Ground-state bootstrap of a Kerr oscillator with two-photon driving

A bosonic mode a has, with no cut-off on the number of quanta,
  H = a†²a² − a†a − 0.25(a†² + a²) − 0.25(a†²a + a†a²).
Bound its lowest eigenvalue E₀ on both sides.

Bounds, including derived ones, are rounded outwards (lower ones down, upper ones up). Widths and growth factors come from the printed numbers.

Means are taken in a ground state, averaged over complex conjugation, so they are real. The equation of motion is
  [a, H] = 2a†a² − 0.5a†a − 0.25a² − 0.5a† − a
For y(m, n) = ⟨a†ᵐaⁿ⟩, stationarity is the recursion
  2(m − n) y(m + 1, n + 1) − 0.25(m − 2n) y(m + 1, n) − 0.25(2m − n) y(m, n + 1) + 0.5n y(m + 1, n − 1) + (m − n)(m + n − 2) y(m, n) − 0.5m y(m − 1, n + 1) + 0.25n(n − 1) y(m, n − 1) − 0.25m(m − 1) y(m − 1, n) + 0.25n(n − 1) y(m, n − 2) − 0.25m(m − 1) y(m − 2, n) = 0
Some of its first cases, as ⟨[O, H]⟩ = 0, are
  O = a: 2⟨a†a²⟩ − 0.25⟨a²⟩ − 0.5⟨a†a⟩ − 1.5⟨a⟩ = 0
  O = a²: 4⟨a†a³⟩ − 0.5⟨a³⟩ − ⟨a†a²⟩ − ⟨a†a⟩ − 0.5⟨a⟩ − 0.5 = 0
  O = a†a²: 2⟨a†²a³⟩ − 0.75⟨a†²a²⟩ + 0.5⟨a³⟩ − 0.5⟨a†a⟩ − 0.5⟨a⟩ = 0
  O = a³: 6⟨a†a⁴⟩ − 0.75⟨a⁴⟩ − 1.5⟨a†a³⟩ + 3⟨a³⟩ − 1.5⟨a†a²⟩ − 1.5⟨a²⟩ − 1.5⟨a⟩ = 0
No operator lowers the ground energy, so ⟨O†[H, O]⟩ ≥ 0:
  O = a: −2⟨a†²a²⟩ + 0.75⟨a†a²⟩ + 0.5⟨a²⟩ + ⟨a†a⟩ ≥ 0
  O = a†: 2⟨a†²a²⟩ − 0.75⟨a†a²⟩ − 0.5⟨a²⟩ + 3⟨a†a⟩ − ⟨a⟩ − 1 ≥ 0
  O = a†a: 0.25⟨a†a²⟩ + ⟨a²⟩ ≥ 0
  O = a²: −4⟨a†³a³⟩ + 1.5⟨a†²a³⟩ + ⟨a†a³⟩ + 0.5⟨a†a²⟩ + 0.5⟨a²⟩ ≥ 0
  O = a†²: 4⟨a†³a³⟩ − 1.5⟨a†²a³⟩ − ⟨a†a³⟩ + 24⟨a†²a²⟩ − 7.5⟨a†a²⟩ − 2.5⟨a²⟩ + 24⟨a†a⟩ − 6⟨a⟩ ≥ 0

For a short certificate, H equals −1.48 + v†Gv, where the positive pivots of G's Gaussian elimination show that it is a sum of squares:
  v = (a², a†a, a, a†, 1), G = [0.315, 0, −0.117, 0, −0.205; 0, 0.685, 0.121, −0.254, −0.923; −0.117, 0.121, 0.0662, −0.045, −0.088; 0, −0.254, −0.045, 0.0948, 0.342; −0.205, −0.923, −0.088, 0.342, 1.3852], pivots ≈ 0.32, 0.69, 0.0014, 6.0×10⁻⁴, 0.0070
So E₀ ≥ −1.48.

By themselves, squares O†O with O above degree 2 add nothing, since their leading terms can't cancel. They count in the rows that impose both ⟨O†O⟩ ≥ 0 and ⟨O†[H, O]⟩ ≥ 0. The table has the least and greatest ⟨H⟩ that the constraints allow, for all O up to a degree, from exactly checked semidefinite duals. The width between them is relative to 0.355, the best upper bound's gain over the best coherent state, whose energy is about −1.019.

constraints | free moments | lower | upper | width | seconds
squares only | 8 | −1.396 | none | — | 0.02
both, degree 2 | 7 | −1.388 | −0.231 | 3.3 | 0.03
both, degree 3 | 10 | −1.37486 | −1.034 | 0.96 | 0.06
both, degree 4 | 13 | −1.374327593 | −1.374327592 | 2.8×10⁻⁹ | 0.1

A trial state with 70 oscillator states gives E₀ ≤ −1.374327592. With constraints left out at degree 3, each bound's distance from the opposite end of the best interval, [−1.374327593, −1.374327592], grows by the factor in brackets:

restriction | lower | upper
O above degree 2 only annihilates | −1.3791 (×9.0) | −0.417 (×2.8)
O above degree 2 has at most one creation operator | −1.3791 (×9.0) | −0.631 (×2.2)
⟨O†[H, O]⟩ ≥ 0 only to degree 2, stationarity kept | −1.37499 (×1.2) | −0.647 (×2.1)
⟨O†O⟩ only to degree 2 | −1.3795 (×9.7) | −0.904 (×1.4)

With ⟨H⟩ at most the trial state's energy, the constraints bound other means, beside uncertified values.

mean of | certified at degree 3 | an optimum with squares only
a†a | [1.348, 1.368] | 1.41
a†²a² | [0.907, 0.934] | 0.97
a† + a | [1.765, 1.798] | 1.73
a†² + a² | [1.528, 1.549] | 1.62

The best coherent state, rounded to a = 1.1, gives E₀ ≤ −1.016. On the Fock states |0⟩, |1⟩, |2⟩, |3⟩, |4⟩,
  H = [0, 0, −0.25√2, 0, 0; 0, −1, −0.25√2, −0.25√6, 0; −0.25√2, −0.25√2, 0, −0.5√3, −0.5√3; 0, −0.25√6, −0.5√3, 3, −1.5; 0, 0, −0.5√3, −1.5, 8],
and the vector (0.14, 1, 0.53, 0.28, 0.09) gives E₀ ≤ −1.359. The ratio ⟨a†²a²⟩/⟨a†a⟩² is in [0.484, 0.515], so the number distribution is narrower than Poisson's.